The second electron miniband of a nonpolar ZnO/MgZnO superlattice with five layers in 9.3 nm

At zero in-plane momentum, an electron's envelope u(z) has H = −(d/dz) p (d/dz) + V, with p = (38.1/m) meV nm² for a relative mass m. These model layers repeat without end:

layer | material | d (nm) | V (meV) | m
1 | Mg0.3Zn0.7O | 0.8 | 420 | 0.3
2 | ZnO | 3.5 | 0 | 0.24
3 | Mg0.1Zn0.9O | 1.2 | 140 | 0.26
4 | Mg0.3Zn0.7O | 0.8 | 420 | 0.3
5 | ZnO | 3 | 0 | 0.24

Enclose miniband 2 for all Bloch vectors, in meV.

All bounds are rounded outwards (lower ones down, upper ones up). Widths, gaps and percentages come from the printed bounds.

A free (Neumann) cut lets u jump, so it can only lower the levels. A hard (Dirichlet) one forces u = 0, and can only raise them. Neither leaves any dependence on the Bloch vector. Cutting all five interfaces leaves boxes with levels V + p(jπ/d)², from j = 0 if free and j = 1 if hard. Here p ≈ 127.0, 158.8, 146.5, 127.0, 158.8 and pπ²/d² ≈ 1958, 127.9, 1004, 1958, 174.1. Rounded outwards, the free levels start 0, 0, 127 and the hard ones 128, 175, 512.

Cutting through the middles of layers 1 and 4 leaves two wells.

between layers | lowest free levels ≥ | lowest hard levels ≤
1 and 4 | 47.5, 179.7 | 63.4, 242.9
4 and 1 | 59.0, 249.5 | 105.7, 425.2

Sorted, these put miniband 2 in [59.0, 105.7] and miniband 3 above 179.7, which proves a gap between them.

Each level is certified by a count. A layer's solution with end values u and w gives ⟨H − E⟩ = a(u² + w²) − 2buw, where q = √(|E − V|/p), a = pq cot qd and b = pq/sin qd (hyperbolic if E < V). Adding these forms gives an exact Schur complement, a cyclic matrix in which neighbouring interfaces couple by −b (the last by +b if u is antiperiodic). So the levels below E number Σ ⌊qd/π⌋, over layers with E > V, plus that matrix's negative pivots (Wittrick–Williams).

By Floquet theory the bottom of miniband 2 is the second antiperiodic level. At E = 78.3, with p and q unrounded in the later columns:

layer | E − V | q | qd | a | b
1 | −341.7 | 1.6403 | 1.312 | 240.87 | 120.93
2 | 78.3 | 0.7023 | 2.458 | −136.88 | 176.54
3 | −61.7 | 0.6489 | 0.779 | 145.85 | 110.60
4 | −341.7 | 1.6403 | 1.312 | 240.87 | 120.93
5 | 78.3 | 0.7023 | 2.107 | −66.24 | 129.69

From the interface before layer 1, the diagonal is 174.63, 103.99, 8.97, 386.72, 174.63 and the corner entry 129.69. These rounded entries have pivots 175, 20.2, −1530, 395, 0.81, of the same signs as the exact ones, so the count is 0 + 1 = 1 and the bottom is above 78.3.

The top of miniband 2 is the second periodic level. At E = 85.4:

layer | E − V | q | qd | a | b
1 | −334.6 | 1.6232 | 1.299 | 239.33 | 121.58
2 | 85.4 | 0.7335 | 2.567 | −179.87 | 214.26
3 | −54.6 | 0.6104 | 0.732 | 143.21 | 111.84
4 | −334.6 | 1.6232 | 1.299 | 239.33 | 121.58
5 | 85.4 | 0.7335 | 2.200 | −84.82 | 144.05

From the interface before layer 1, the diagonal is 154.51, 59.46, −36.66, 382.54, 154.51 and the corner entry −144.05. These rounded entries have pivots 155, −36.2, 1231, 372, −0.23, of the same signs as the exact ones, so the count is 0 + 2 = 2 and the top is below 85.4.

Bisecting on the same count gives the levels for each choice of cut:

cut at | bottom ≥ | top ≤ | excess over the last row's width | time
every interface | 0 | 175 | 2400% | –
every barrier | 59.0 | 105.7 | 567% | 0.2 s
middle of layer 1 only | 68.6 | 91.6 | 229% | 80 ms on average
middle of layer 2 only | 57 | 176 | 1600% | –
middle of layer 3 only | 78.37 | 86.27 | 13% | –
middle of layer 4 only | 71.3 | 93.0 | 210% | –
middle of layer 5 only | 77 | 195 | 1586% | –
no cut | 78.38 | 85.38 | – | 57 ms

The free cut in layer 1 loses about 9.8 at the bottom. Adding γu² just after it and subtracting γu² just before it changes nothing in the uncut crystal, but makes the bound 75.84 at γ = −100, 78.38 at γ = −200 and 69.58 at γ = −410 meV nm. These γ are chosen from the uncut crystal's edge state, as about half, once and twice its p(du/dz)/u ≈ −204 there.

With no cut, the bottom is also at most 78.39 and the top at least 85.37, so the width lies in [6.98, 7.00]. Miniband 1 ends in [54.08, 54.09], so the gap below lies in [24.29, 24.31]. Miniband 3 starts in [195.34, 195.35], so the gap above lies in [109.96, 109.98].